A lower bound worked in full for the fulvene radical anion (C₆H₆⁻) with C1–C2 at 2 Å, (3e, 3o)

The model geometry is planar C2v, with these bond lengths in Å: C1–C2 1.38; C2–C3, C2–C6 1.43; C3–C4, C5–C6 1.38; C4–C5 1.41; C1–H1, C1–H2 1.08; C3–H3, C6–H6 1.08; C4–H4, C5–H5 1.09. Angles: C3–C2–C1 127°, H1–C1–C2 122°, H3–C3–C2 125°, H4–C4–C3 126°. From there C1–C2 is set to 2 Å, the pieces moving rigidly. H is the Coulomb Hamiltonian of 3 electrons in the 3 natural orbitals of a ²B₁ CASSCF/6-31G solution, with 20 inner orbitals (10 a₁, 1 a₂, 2 b₁, 7 b₂) kept full.

Orbitals (C2v labels; main atomic weights):
1 (a₁): σ(C1–C2); C1 2p 40%, C2 2p 34%
2 (b₁): C1 2pπ
3 (a₁): σ*(C1–C2); C2 2p 38%, C1 2p 27%, C2 2s 15%

With E_pq = Σ_σ a†_pσ a_qσ, and leaving out the constant energy of the nuclei and inner orbitals, H = Σ h_pq E_pq + ½ Σ (pq|rs)(E_pq E_rs − δ_qr E_ps). The integrals below, rounded to whole millihartrees (mEh), define this finite model, whose lower bounds say nothing about the continuum. Those not related to them by permutation symmetry are zero.
h₁₁ = −1229, h₂₂ = −992, h₃₃ = −820, h₁₃ = −144
(11|11) = 535, (22|22) = 540, (33|33) = 557, (11|22) = 416, (11|33) = 528, (22|33) = 413
(12|12) = 30, (13|13) = 160, (23|23) = 27
(11|13) = 26, (12|23) = 27, (13|22) = 125, (13|33) = 1

Enclose its lowest doublet energy E by a trial state and a certificate short enough to check.

Energy bounds are rounded outwards (lower ones down, upper ones up), and floors on eigenvalues and the certificate's constant are rounded down. Gaps come from the printed energies.

The determinant Φ with occupations |210⟩ has E₀ = 2h₁₁ + h₂₂ + (11|11) + 2(11|22) − (12|12) = −2113. These orthogonal functions have its spin:
E₃₁²Φ/2, with coupling to Φ (13|13) = 160, lies −2h₁₁ + 2h₃₃ − (11|11) + (33|33) − 2(11|22) + 2(22|33) + (12|12) − (23|23) = 837 above it
E₂₁E₃₂Φ, with squared norm 2 and coupling to Φ −h₁₃ − (11|13) + 2(12|23) − (13|22) = 47
On Φ and these, H − E₀ has the lower triangle [0; 160, 837; 47, −9, 731]. The coefficients 1, −0.18, −0.06 give E ≤ −2113 − 33.684/1.0396 ≤ −2145.40. Full CI, which is numerically exact, gives E ≤ −2147.029, so the correlation energy E₀ − E is 34.029 mEh.

On 3 electrons, H is a sum over pairs of K = (h + h′)/2 + v, where h and h′ act on the pair's two electrons and v is their repulsion. A doublet has on average 1.5 singlet and 1.5 triplet pairs. Each costs at least K's lowest eigenvalue for its spin (the D condition). The normalized pair 11 has 2×(−1229)/2 + 535 = −694.0, and 12 has (−1229 − 992)/2 + 416 ± 30. Here are K's blocks, as rounded lower triangles, each with a floor on its eigenvalues that was proved by exact elimination.
Singlet 11, 13, 22, 33: [−694.0; −65.1, −336.5; 30.0, 38.2, −452.0; 160.0, −100.4, 27.0, −263.0] ≥ −751.2
Singlet 12, 23: [−664.5; 80.0, −466.0] ≥ −692.8
Triplet 12, 23: [−724.5; −26.0, −520.0] ≥ −727.8
Triplet 13: −656.5
So E ≥ −1.5×751.2 − 1.5×727.8 = −2218.5, a gap of 210% of the correlation energy.

Holes give the Q condition. The full shell has the Fock elements F₁₁ = −1229 + 535 + 2×416 − 30 + 2×528 − 160 = 1004, F₂₂ = −992 + 540 + 2×416 − 30 + 2×413 − 27 = 1149, F₃₃ = −820 + 557 + 2×528 − 160 + 2×413 − 27 = 1432 and F₁₃ = 106, and the energy tr(h + F) = 544. Its 3 holes have −F for h and the same repulsion, and form 1.5 singlet and 1.5 triplet pairs.
Singlet 11, 13, 22, 33: [−469.0; −38.2, −530.0; 30.0, 38.2, −609.0; 160.0, −73.5, 27.0, −875.0] ≥ −940.0
Singlet 12, 23: [−630.5; 99.0, −850.5] ≥ −888.5
Triplet 12, 23: [−690.5; −45.0, −904.5] ≥ −913.6
Triplet 13: −850.0
So E ≥ 544 − 1.5×940.0 − 1.5×913.6 = −2236.4, a gap of 263%.

Subtracting squares first does better. Let γ_pq = ⟨E_pq⟩ and Γ_pq,rs = Σ_στ ⟨a†_pσ a†_qτ a_sτ a_rσ⟩ = Γ_qp,sr = Γ_rs,pq in a real state, so that ⟨H⟩ = Σ h_pq γ_pq + ½ Σ (pr|qs) Γ_pq,rs. ‖B‖² is ⟨B†B⟩ summed over any spin components, P†_pq = a†_p↑a†_q↓ + a†_q↑a†_p↓ (one term if p = q), and σ_pq = a†_p σ a_q with Pauli's matrices.
s₁ = ‖σ₁₃ + 0.23σ₁₁ − 0.19σ₃₁ − 0.13σ₂₂‖² = 0.267γ₁₁ + 0.0507γ₂₂ + 3γ₃₃ + 1.38γ₁₃ − 0.1587Γ₁₁,₁₁ + 0.0598Γ₁₂,₁₂ + 0.1196Γ₁₂,₂₁ − 2.0722Γ₁₃,₁₃ − 1.0361Γ₁₃,₃₁ − 0.0507Γ₂₂,₂₂ − 1.1178Γ₁₁,₁₃ + 1.14Γ₁₁,₃₃ + 0.4212Γ₁₂,₂₃ + 0.2106Γ₁₂,₃₂
s₂ = ‖P†₁₁ + 0.25P†₂₂ + 0.19P†₃₃‖² = 1.0986 − γ₁₁ − 0.0625γ₂₂ − 0.0361γ₃₃ + 0.5Γ₁₁,₁₁ + 0.03125Γ₂₂,₂₂ + 0.01805Γ₃₃,₃₃ + 0.25Γ₁₁,₂₂ + 0.19Γ₁₁,₃₃ + 0.0475Γ₂₂,₃₃
s₃ = ‖σ₁₁ − 0.23σ₁₃ + 0.05σ₃₁ − 0.02σ₂₂‖² = 3.0075γ₁₁ + 0.0012γ₂₂ + 0.1587γ₃₃ − 1.38γ₁₃ − 3Γ₁₁,₁₁ + 0.04Γ₁₂,₁₂ + 0.08Γ₁₂,₂₁ − 0.1108Γ₁₃,₁₃ − 0.0554Γ₁₃,₃₁ − 0.0012Γ₂₂,₂₂ + 1.08Γ₁₁,₁₃ + 0.069Γ₁₁,₃₃ − 0.0144Γ₁₂,₂₃ − 0.0072Γ₁₂,₃₂

In ⟨H⟩ − 116.9s₁ − 77.8s₂ − 5.9s₃, these coefficients change:
constant: −1.0986×77.8 ≥ −85.48
γ₁₁: −1229 − 0.267×116.9 + 77.8 − 3.0075×5.9 ≈ −1200.16
γ₂₂: −992 − 0.0507×116.9 + 0.0625×77.8 − 0.0012×5.9 ≈ −993.07
γ₃₃: −820 − 3×116.9 + 0.0361×77.8 − 0.1587×5.9 ≈ −1168.83
γ₁₃: −288 − 1.38×116.9 + 1.38×5.9 = −441.18
Γ₁₁,₁₁: 267.5 + 0.1587×116.9 − 0.5×77.8 + 3×5.9 ≈ 264.85
Γ₁₂,₁₂: 416 − 0.0598×116.9 − 0.04×5.9 ≈ 408.77
Γ₁₂,₂₁: 30 − 0.1196×116.9 − 0.08×5.9 ≈ 15.55
Γ₁₃,₁₃: 528 + 2.0722×116.9 + 0.1108×5.9 ≈ 770.89
Γ₁₃,₃₁: 160 + 1.0361×116.9 + 0.0554×5.9 ≈ 281.45
Γ₂₂,₂₂: 270 + 0.0507×116.9 − 0.03125×77.8 + 0.0012×5.9 ≈ 273.5
Γ₃₃,₃₃: 278.5 − 0.01805×77.8 ≈ 277.1
Γ₁₁,₁₃: 52 + 1.1178×116.9 − 1.08×5.9 ≈ 176.3
Γ₁₁,₂₂: 30 − 0.25×77.8 = 10.55
Γ₁₁,₃₃: 160 − 1.14×116.9 − 0.19×77.8 − 0.069×5.9 ≈ 11.54
Γ₁₂,₂₃: 54 − 0.4212×116.9 + 0.0144×5.9 ≈ 4.85
Γ₁₂,₃₂: 250 − 0.2106×116.9 + 0.0072×5.9 ≈ 225.42
Γ₂₂,₃₃: 27 − 0.0475×77.8 ≈ 23.3
Sharing each, unrounded, among its equal moments gives new integrals, and a new K.
Singlet 11, 13, 22, 33: [−670.45; −31.32, −132.15; 10.55, 38.18, −446.07; 11.54, −154.57, 23.30, −614.64] ≥ −673.04
Singlet 12, 23: [−672.29; 4.84, −640.95] ≥ −673.03
Triplet 12, 23: [−703.39; 0.01, −694.95] ≥ −703.40
Triplet 13: at least −695.05
So E ≥ −85.48 − 1.5×673.04 − 1.5×703.40 = −2150.14, a gap of 9.1%, and with the short trial state −2150.14 ≤ E ≤ −2145.40.

What each square buys, with the weights optimized afresh each time:
square | E ≥ with those up to it | E ≥ with all but it
s₁ | −2156.3 | −2194.8
s₂ | −2153.1 | −2156.3
s₃ | −2150.2 | −2153.1

A semidefinite program over all squares of aa, a†a† and a†a (DQG) certifies −2148.483 (a gap of 4.3%, in 0.05 s). Adding T1 and T2′, the sums of two squares of cubic operators whose three-electron terms cancel, gives −2147.030 (exact but for rounding).